Bounding H² instead of H: the Majorana–Hubbard model on an open chain of six sites

The γᵢ are Hermitian, with γᵢγⱼ + γⱼγᵢ = 2δᵢⱼ, and act on 8 states, of both fermion parities. A string is a Hermitian product such as iγ₁γ₂, and squares to 1. Enclose the lowest eigenvalue E₀ of
  (a) H = 3iγ₁γ₂ − 2iγ₂γ₃ − 2iγ₃γ₄ + 3iγ₄γ₅ − iγ₅γ₆ + 2γ₂γ₃γ₄γ₅
  (b) H = 3iγ₁γ₂ + iγ₂γ₃ + 3iγ₃γ₄ + iγ₄γ₅ + 3iγ₅γ₆ + 2γ₂γ₃γ₄γ₅ + γ₃γ₄γ₅γ₆

Bounds are rounded outwards (lower ones down, upper ones up). Percentages come from the rounded numbers as printed.

(a) A sum Σ aP of mutually anticommuting strings squares to Σ a², so it is at least −√(Σ a²). Splitting the terms into such groups,
  3iγ₁γ₂ − 2iγ₂γ₃ ≥ −√(9 + 4) = −√13
  −2iγ₃γ₄ + 3iγ₄γ₅ ≥ −√(4 + 9) = −√13
  2γ₂γ₃γ₄γ₅ − iγ₅γ₆ ≥ −√(4 + 1) = −√5
and E₀ ≥ −√5 − 2√13 ≥ −9.4472.

In H², only commuting pairs leave cross terms:
  2(3iγ₁γ₂)(−2iγ₃γ₄) = 12γ₁γ₂γ₃γ₄
  2(3iγ₁γ₂)(3iγ₄γ₅) = −18γ₁γ₂γ₄γ₅
  2(3iγ₁γ₂)(−iγ₅γ₆) = 6γ₁γ₂γ₅γ₆
  2(−2iγ₂γ₃)(3iγ₄γ₅) = 12γ₂γ₃γ₄γ₅
  2(−2iγ₂γ₃)(−iγ₅γ₆) = −4γ₂γ₃γ₅γ₆
  2(−2iγ₂γ₃)(2γ₂γ₃γ₄γ₅) = 8iγ₄γ₅
  2(−2iγ₃γ₄)(−iγ₅γ₆) = −4γ₃γ₄γ₅γ₆
  2(−2iγ₃γ₄)(2γ₂γ₃γ₄γ₅) = 8iγ₂γ₅
  2(3iγ₄γ₅)(2γ₂γ₃γ₄γ₅) = −12iγ₂γ₃
So H² = 31 + 12γ₁γ₂γ₃γ₄ − 18γ₁γ₂γ₄γ₅ + 6γ₁γ₂γ₅γ₆ + 12γ₂γ₃γ₄γ₅ − 4γ₂γ₃γ₅γ₆ + 8iγ₄γ₅ − 4γ₃γ₄γ₅γ₆ + 8iγ₂γ₅ − 12iγ₂γ₃. Shifting H cancels γ₂γ₃γ₄γ₅ and iγ₂γ₃: (H − 3)² = 40 + 12γ₁γ₂γ₃γ₄ − 18γ₁γ₂γ₄γ₅ + 6γ₁γ₂γ₅γ₆ − 18iγ₁γ₂ − 4γ₂γ₃γ₅γ₆ − 10iγ₄γ₅ − 4γ₃γ₄γ₅γ₆ + 8iγ₂γ₅ + 12iγ₃γ₄ + 6iγ₅γ₆.

Grouping again,
  −18iγ₁γ₂ + 8iγ₂γ₅ ≤ √(324 + 64) = 2√97
  12iγ₃γ₄ − 10iγ₄γ₅ − 4γ₂γ₃γ₅γ₆ ≤ √(144 + 100 + 16) = 2√65
  12γ₁γ₂γ₃γ₄ − 18γ₁γ₂γ₄γ₅ ≤ √(144 + 324) = 6√13
  6iγ₅γ₆ + 6γ₁γ₂γ₅γ₆ − 4γ₃γ₄γ₅γ₆ ≤ 16 (term by term)
Thus (H − 3)² ≤ 56 + 6√13 + 2√65 + 2√97 and E₀ ≥ −7.6516.

For an upper bound, start from the uniform mixture with iγ₁γ₂ = iγ₄γ₅ = −1. With c = cos θ and s = sin θ, U = exp(iθG/2) has U†PU = cP + i·sPG if P anticommutes with G. Apply U in turn for
  G = iγ₃γ₅, c₁ = 4/5, s₁ = −3/5
  G = iγ₄γ₆, c₂ = 40/41, s₂ = 9/41
Only products of the fixed strings have nonzero means in the starting state, so ⟨iγ₁γ₂⟩ = −1, ⟨iγ₂γ₃⟩ = ⟨γ₂γ₃γ₄γ₅⟩ = 0, ⟨iγ₃γ₄⟩ = −s₁c₂ = 24/41, ⟨iγ₄γ₅⟩ = −c₁c₂ = −32/41, ⟨iγ₅γ₆⟩ = c₁s₂ = 36/205. This gives ⟨H⟩ = 3·(−1) − 2·(24/41) + 3·(−32/41) − 36/205 = −1371/205 ≤ −6.6878.

Hence −7.6516 ≤ E₀ ≤ −6.6878, a gap of 14% of the trial energy's depth below the spectrum's mean (at 0). Numerically (uncertified) E₀ ≈ −7.4423, so the upper bound has 78% of the slack.

(b) Grouping the terms,
  3iγ₁γ₂ + iγ₂γ₃ ≥ −√(9 + 1) = −√10
  3iγ₃γ₄ + iγ₄γ₅ ≥ −√(9 + 1) = −√10
  2γ₂γ₃γ₄γ₅ + 3iγ₅γ₆ ≥ −√(4 + 9) = −√13
  γ₃γ₄γ₅γ₆ ≥ −1
and E₀ ≥ −1 − 2√10 − √13 ≥ −10.9302.

The cross terms are
  2(3iγ₁γ₂)(3iγ₃γ₄) = −18γ₁γ₂γ₃γ₄
  2(3iγ₁γ₂)(iγ₄γ₅) = −6γ₁γ₂γ₄γ₅
  2(3iγ₁γ₂)(3iγ₅γ₆) = −18γ₁γ₂γ₅γ₆
  2(3iγ₁γ₂)(γ₃γ₄γ₅γ₆) = 6iγ₁γ₂γ₃γ₄γ₅γ₆
  2(iγ₂γ₃)(iγ₄γ₅) = −2γ₂γ₃γ₄γ₅
  2(iγ₂γ₃)(3iγ₅γ₆) = −6γ₂γ₃γ₅γ₆
  2(iγ₂γ₃)(2γ₂γ₃γ₄γ₅) = −4iγ₄γ₅
  2(3iγ₃γ₄)(3iγ₅γ₆) = −18γ₃γ₄γ₅γ₆
  2(3iγ₃γ₄)(2γ₂γ₃γ₄γ₅) = −12iγ₂γ₅
  2(3iγ₃γ₄)(γ₃γ₄γ₅γ₆) = −6iγ₅γ₆
  2(iγ₄γ₅)(2γ₂γ₃γ₄γ₅) = −4iγ₂γ₃
  2(iγ₄γ₅)(γ₃γ₄γ₅γ₆) = −2iγ₃γ₆
  2(3iγ₅γ₆)(γ₃γ₄γ₅γ₆) = −6iγ₃γ₄
So H² = 34 − 18γ₁γ₂γ₃γ₄ − 6γ₁γ₂γ₄γ₅ − 18γ₁γ₂γ₅γ₆ + 6iγ₁γ₂γ₃γ₄γ₅γ₆ − 2γ₂γ₃γ₄γ₅ − 6γ₂γ₃γ₅γ₆ − 4iγ₄γ₅ − 18γ₃γ₄γ₅γ₆ − 12iγ₂γ₅ − 6iγ₅γ₆ − 4iγ₂γ₃ − 2iγ₃γ₆ − 6iγ₃γ₄.

Grouping again,
  −4iγ₂γ₃ − 12iγ₂γ₅ − 18γ₃γ₄γ₅γ₆ ≤ √(16 + 144 + 324) = 22
  −6iγ₃γ₄ − 2iγ₃γ₆ ≤ √(36 + 4) = 2√10
  −18γ₁γ₂γ₃γ₄ − 6γ₁γ₂γ₄γ₅ − 2γ₂γ₃γ₄γ₅ ≤ √(324 + 36 + 4) = 2√91
  −4iγ₄γ₅ − 18γ₁γ₂γ₅γ₆ − 6γ₂γ₃γ₅γ₆ ≤ √(16 + 324 + 36) = 2√94
  −6iγ₅γ₆ + 6iγ₁γ₂γ₃γ₄γ₅γ₆ ≤ 12 (term by term)
Thus H² ≤ 68 + 2√10 + 2√91 + 2√94 and E₀ ≥ −10.6205.

For an upper bound, start from the state with iγ₁γ₂ = iγ₃γ₄ = iγ₅γ₆ = −1. Apply U in turn for
  G = γ₂γ₃γ₄γ₆, c₁ = 24/25, s₁ = 7/25
  G = iγ₃γ₅, c₂ = 40/41, s₂ = −9/41
Then ⟨iγ₁γ₂⟩ = ⟨γ₃γ₄γ₅γ₆⟩ = −c₁ = −24/25, ⟨iγ₂γ₃⟩ = s₁s₂ = −63/1025, ⟨iγ₃γ₄⟩ = −c₂ = −40/41, ⟨iγ₄γ₅⟩ = s₂ = −9/41, ⟨iγ₅γ₆⟩ = −c₁c₂ = −192/205, ⟨γ₂γ₃γ₄γ₅⟩ = −s₁ = −7/25. This gives ⟨H⟩ = 3·(−24/25) − 63/1025 + 3·(−40/41) − 9/41 + 3·(−192/205) + 2·(−7/25) − 24/25 ≤ −10.4175.

Hence −10.6205 ≤ E₀ ≤ −10.4175, a gap of 1.9% of the trial energy's depth below the spectrum's mean (at 0). Numerically E₀ ≈ −10.5049, so the lower bound has 57% of the slack.